Is there a gap in a qutrit chain with the moves 01 ↔ 10 and 02 ↔ 11?

Each site of an infinite chain has the states |0⟩, |1⟩, |2⟩, and H = Σhᵢ, where hᵢ acts on 2 consecutive sites as P₁ + P₂, with orthogonal projectors on
P₁: 3|01⟩ − |10⟩
P₂: |02⟩ − 2|11⟩
Bound Δ, the infimum of the positive spectrum over all finite defects and domain walls between zero-energy states.

All bounds are rounded outwards (lower ones down, upper ones up). The percentage width comes from the printed bounds.

The moves conserve the count N(1) + 2N(2). Up to period 3, the repeating patterns on which no term acts are 0, 2, 12 and 122.

Upper bounds. H maps a finite defect in such patterns only to other shapes and positions of it, and any positive level among these is at least Δ (z is the Bloch phase per step, tried at ±1). A search of hundreds of defects for low levels gave these examples:
- …000 1 000… only hops, in steps of 1. On it 10H = 10 − 3z − 3z⁻¹. At z = 1 this is 2/5.
- …222 01 222…, …222 10 222…, …222 111 222… and …222 021 222… form a closed class, which stays in place. On it 10H = [[9,−3,0,0], [−3,3,−4,0], [0,−4,16,−4], [0,0,−4,2]]. Here there is 1 zero mode, and the next level is (10 − √66)/10 ≤ 0.1876.
- …222 001 222… belongs to a closed class of 21 shapes, which stays in place. Here there is 1 zero mode, and the next level is at most 0.07610.
- …1212 00 1212… reaches 127 shapes. Keeping 3, 10, 40, 127 of them, always adding the narrowest neighbour (widths up to 3, 4, 6, 7), and minimizing ⟨H²⟩/⟨H⟩, which ignores zero modes, gives Δ ≤ 0.792, 0.146, 0.0781, 0.0723.

On 3 sites, h₁+h₂ splits the strings on which it acts into connected classes:
001 010 100: [[9,−3,0], [−3,10,−3], [0,−3,1]]/10, eigenvalues 0, 7/10, 13/10
002 011 020 101 110: [[2,−4,0,0,0], [−4,17,0,−3,0], [0,0,2,0,−4], [0,−3,0,10,−3], [0,0,−4,−3,9]]/10, characteristic polynomial x(2500x⁴ − 10000x³ + 12775x² − 5550x + 419), eigenvalues 0, 0.0946, 0.735, 1.27, 1.91
012 021 102 111: [[9,0,−3,0], [0,2,0,−4], [−3,0,3,−4], [0,−4,−4,16]]/10, characteristic polynomial x(x − 1)(50x² − 100x + 17), eigenvalues 0, (10 − √66)/10, 1, (10 + √66)/10
022 112 (and 2 more with this spectrum): [[1,−2], [−2,4]]/5, eigenvalues 0, 1

Lower bounds. Let εₘ be the least nonzero level of m consecutive terms with open ends. Terms more than 1 apart commute, so their products are ≥ 0, and ‖h‖ ≤ 1. Squaring the block and adding its translates, as Knabe did, then gives Δ ≥ (mεₘ − 1)/(m − 1), which no length below makes positive. More flexibly, a semidefinite program makes Σᵢⱼhᵢhⱼ/(m − |i − j|) − γΣhᵢ/m + Y⊗1 − 1⊗Y ≥ 0 on the block, where Y acts on the excited states of m − 1 terms, within each class of strings that they connect. Over all translates Y cancels and only distant products are missing, so H² ≥ γH and Δ ≥ γ.
m | largest matrix | εₘ ≥ | in the class of | unknowns in Y | γ | seconds
2 | 5 | 0.0946 | 002 | 2 | fails (≈ −0.62) | 0.02
3 | 12 | 0.0764 | 0012 | 22 | fails (≈ −0.049) | 0.05
4 | 30 | 0.0760 | 00122 | 177 | 0.0521 | 0.3
5 | 76 | 0.0724 | 000122 | 1316 | 0.0559 | 2
6 | 196 | 0.0722 | 0001222 | – | not run | 0.2

What mattered at m = 5. Each version of that inequality is limited by a worst block state (uncertified), whose products at distance 0, 1, … add up to about the best γ, in units of its energy. With Y = 0 it has 10, 18, 40, 32, <1% of its energy on successive terms, whereas Y forces equal shares.
version | % of its energy in the leading parts of h | products by distance | γ
Y = 0 | P₁: 57, P₂: 43 | 1.000, −1.168, 0.032, 0.001, ≈0 | none
no products beyond distance 1 | P₂: 63, P₁: 37 | 1.000, −1.226 | none
full | P₂: 88, P₁: 12 | 1.0000, −1.0698, 0.1243, 0.0013, 0.0001 | 0.0559

So 0.0559 ≤ Δ ≤ 0.0723, a width of 23% of the upper bound.